Which solvable potential comes closest to a Cornell potential with a Gaussian contact term for bottom–charm mesons?

In the continuum in three dimensions, H = −0.4∇² + V(r), in GeV and GeV⁻¹, for a reduced mass of 1.25, with V(r) = −0.5/r + 0.18r + 0.2e^(−r²). With n radial nodes, bound the levels (n = 2, ℓ = 1), (n = 0, ℓ = 4), (n = 3, ℓ = 0) and (n = 0, ℓ = 6) by pointwise comparison with solvable potentials. Errors, in brackets, are relative to the kinetic energy.

Bounds are rounded outwards (lower ones down, upper ones up). Errors and the gap come from the printed numbers.

Let U be V plus the centrifugal term. If U − W ≥ c everywhere, min–max puts each level above c plus W's level, and U − W ≤ c puts it below. Each c is proved in interval arithmetic, for rounded parameters. Only some of the forms tried are listed. On each side the last is the best, leaving aside any that barely improves on a simpler one. Errors are measured from the middle of the node count's interval.

For n = 2, ℓ = 1, U = −0.5/r + 0.18r + 0.2e^(−r²) + 0.8/r², and a validated node count gives 1.3252 < E < 1.3253, with a kinetic energy near 0.529.
- The Coulomb form, W = 0.4[s(s − 1)/r² − b/r], has the level 0.4[−b²/(2n + 2s)²]. With s = 2 and b = 8.1: W = 0.8/r² − 3.24/r and U − W ≥ 1.4045, tightest at r ≈ 3.9. Adding 0.4[−(8.1/8)²] ≈ −0.4101 gives E ≥ 0.994 (63%).
- The Pöschl–Teller form, W = 0.4[α²s(s − 1)/sinh²(αr) − α²b(b + 1) sech²(αr)], has the level 0.4[−α²(b − s − 2n)²] if b > s + 2n. With α = 0.15, s = 1.7 and b = 14.2: W = 0.01071/sinh²(0.15r) − 1.94256 sech²(0.15r) and U − W ≥ 1.9509, tightest at r ≈ 1.4 and 6.6. Adding 0.4[−(0.15·8.5)²] ≈ −0.6503 gives E ≥ 1.300 (4.8%).
- From below, the search found no gain from moving s away from 2 in the Coulomb form.
- The oscillator form, W = 0.4[s(s − 1)/r² + b²r²], has the level 0.4[b(4n + 2s + 1)]. With s = 2 and b = 0.209: W = 0.8/r² + 0.0174724r² and U − W ≤ 0.3708, tightest at r ≈ 5.6. Adding 0.4[0.209·13] ≈ 1.0868 gives E ≤ 1.458 (25%).
- The trigonometric Rosen–Morse form, W = 0.4[s(s − 1)α²/sin²(αr) − bα cot(αr)], has the level 0.4[−b²/(2n + 2s)² + α²(n + s)²] inside a wall at π/α. With α = 0.26, s = 2.9 and b = 6.32: W = 0.1489904/sin²(0.26r) − 0.65728 cot(0.26r) and U − W ≤ 0.8824, tightest at r ≈ 1.5 and 6.6. Adding 0.4[1.274² − (6.32/9.8)²] ≈ 0.4829 gives E ≤ 1.366 (7.7%).
- From above, the search found no gain from moving s away from 2 in the oscillator form.
The gap is 12%. This is how far the two best curves lie from U:
r | 0.9 | 2 | 5.9 | 7.3 | 8.5
probability inside r | 2% | 15% | 50% | 86% | 98%
Pöschl–Teller, below | 0.0557 | 0.0250 | 0.0050 | 0.0069 | 0.0494
trigonometric Rosen–Morse, above | 0.2131 | 0.0242 | 0.0072 | 0.0111 | 0.1200

For n = 0, ℓ = 4, U = −0.5/r + 0.18r + 0.2e^(−r²) + 8/r², and a validated node count gives 1.25392 < E < 1.25393, with a kinetic energy near 0.491.
- Coulomb, with s = 5 and b = 10.8: W = 8/r² − 4.32/r and U − W ≥ 1.6584, tightest at r ≈ 4.6. Adding 0.4[−(10.8/10)²] ≈ −0.4666 gives E ≥ 1.191 (13%).
- Pöschl–Teller, with α = 0.11, s = 4.53 and b = 20.4: W = 0.077395956/sinh²(0.11r) − 2.1129504 sech²(0.11r) and U − W ≥ 2.47102, tightest at r ≈ 3.7 and 6.2. Adding 0.4[−(0.11·15.87)²] ≈ −1.21899 gives E ≥ 1.2520 (0.39%).
- Oscillator, with s = 5 and b = 0.224: W = 8/r² + 0.0200704r² and U − W ≤ 0.2983, tightest at r ≈ 5.0. Adding 0.4[0.224·11] ≈ 0.9856 gives E ≤ 1.284 (6.1%).
- Trigonometric Rosen–Morse, with α = 0.2, s = 6.26 and b = 11.6: W = 0.5268416/sin²(0.2r) − 0.928 cot(0.2r) and U − W ≤ 0.97323, tightest at r ≈ 6.1. Adding 0.4[1.252² − (11.6/12.52)²] ≈ 0.28363 gives E ≤ 1.2569 (0.61%).

For n = 3, ℓ = 0, U = −0.5/r + 0.18r + 0.2e^(−r²), and a validated node count gives 1.4427 < E < 1.4428, with a kinetic energy near 0.586.
- Pöschl–Teller, with α = 0.2, s = 0.66 and b = 11: W = −0.0035904/sinh²(0.2r) − 2.112 sech²(0.2r) and U − W ≥ 1.6378, tightest at r ≈ 0.36 and 6.4. Adding 0.4[−(0.2·4.34)²] ≈ −0.3014 gives E ≥ 1.336 (18%).
- Oscillator, with s = 1 and b = 0.198: W = 0.0156816r² and U − W ≤ 0.4326, tightest at r ≈ 6.2. Adding 0.4[0.198·15] ≈ 1.1880 gives E ≤ 1.621 (30%).
- Trigonometric Rosen–Morse, with α = 0.28, s = 1.79 and b = 4.48: W = 0.044346176/sin²(0.28r) − 0.50176 cot(0.28r) and U − W ≤ 0.9328, tightest at r ≈ 0.86 and 7.3. Adding 0.4[1.3412² − (4.48/9.58)²] ≈ 0.6321 gives E ≤ 1.565 (21%).

For n = 0, ℓ = 6, U = −0.5/r + 0.18r + 0.2e^(−r²) + 16.8/r², and a validated node count gives 1.59611 < E < 1.59612, with a kinetic energy near 0.589.
- Coulomb, with s = 7 and b = 16.8: W = 16.8/r² − 6.72/r and U − W ≥ 2.1162, tightest at r ≈ 5.9. Adding 0.4[−(16.8/14)²] ≈ −0.5760 gives E ≥ 1.540 (9.5%).
- Pöschl–Teller, with α = 0.09, s = 6.48 and b = 27.4: W = 0.115053696/sinh²(0.09r) − 2.5212384 sech²(0.09r) and U − W ≥ 3.01307, tightest at r ≈ 4.8 and 7.0. Adding 0.4[−(0.09·20.92)²] ≈ −1.417974 gives E ≥ 1.5950 (0.19%).
- Oscillator, with s = 7 and b = 0.197: W = 16.8/r² + 0.0155236r² and U − W ≤ 0.4387, tightest at r ≈ 6.2. Adding 0.4[0.197·15] ≈ 1.1820 gives E ≤ 1.621 (4.2%).
- Trigonometric Rosen–Morse, with α = 0.17, s = 8.45 and b = 15.5: W = 0.7277309/sin²(0.17r) − 1.054 cot(0.17r) and U − W ≤ 1.10908, tightest at r ≈ 4.5 and 6.8. Adding 0.4[1.4365² − (15.5/16.9)²] ≈ 0.48894 gives E ≤ 1.5981 (0.34%).

By these comparisons, the step from (n = 0, ℓ = 4) up to (n = 2, ℓ = 1) is between 0.043 and 0.114, which proves their order.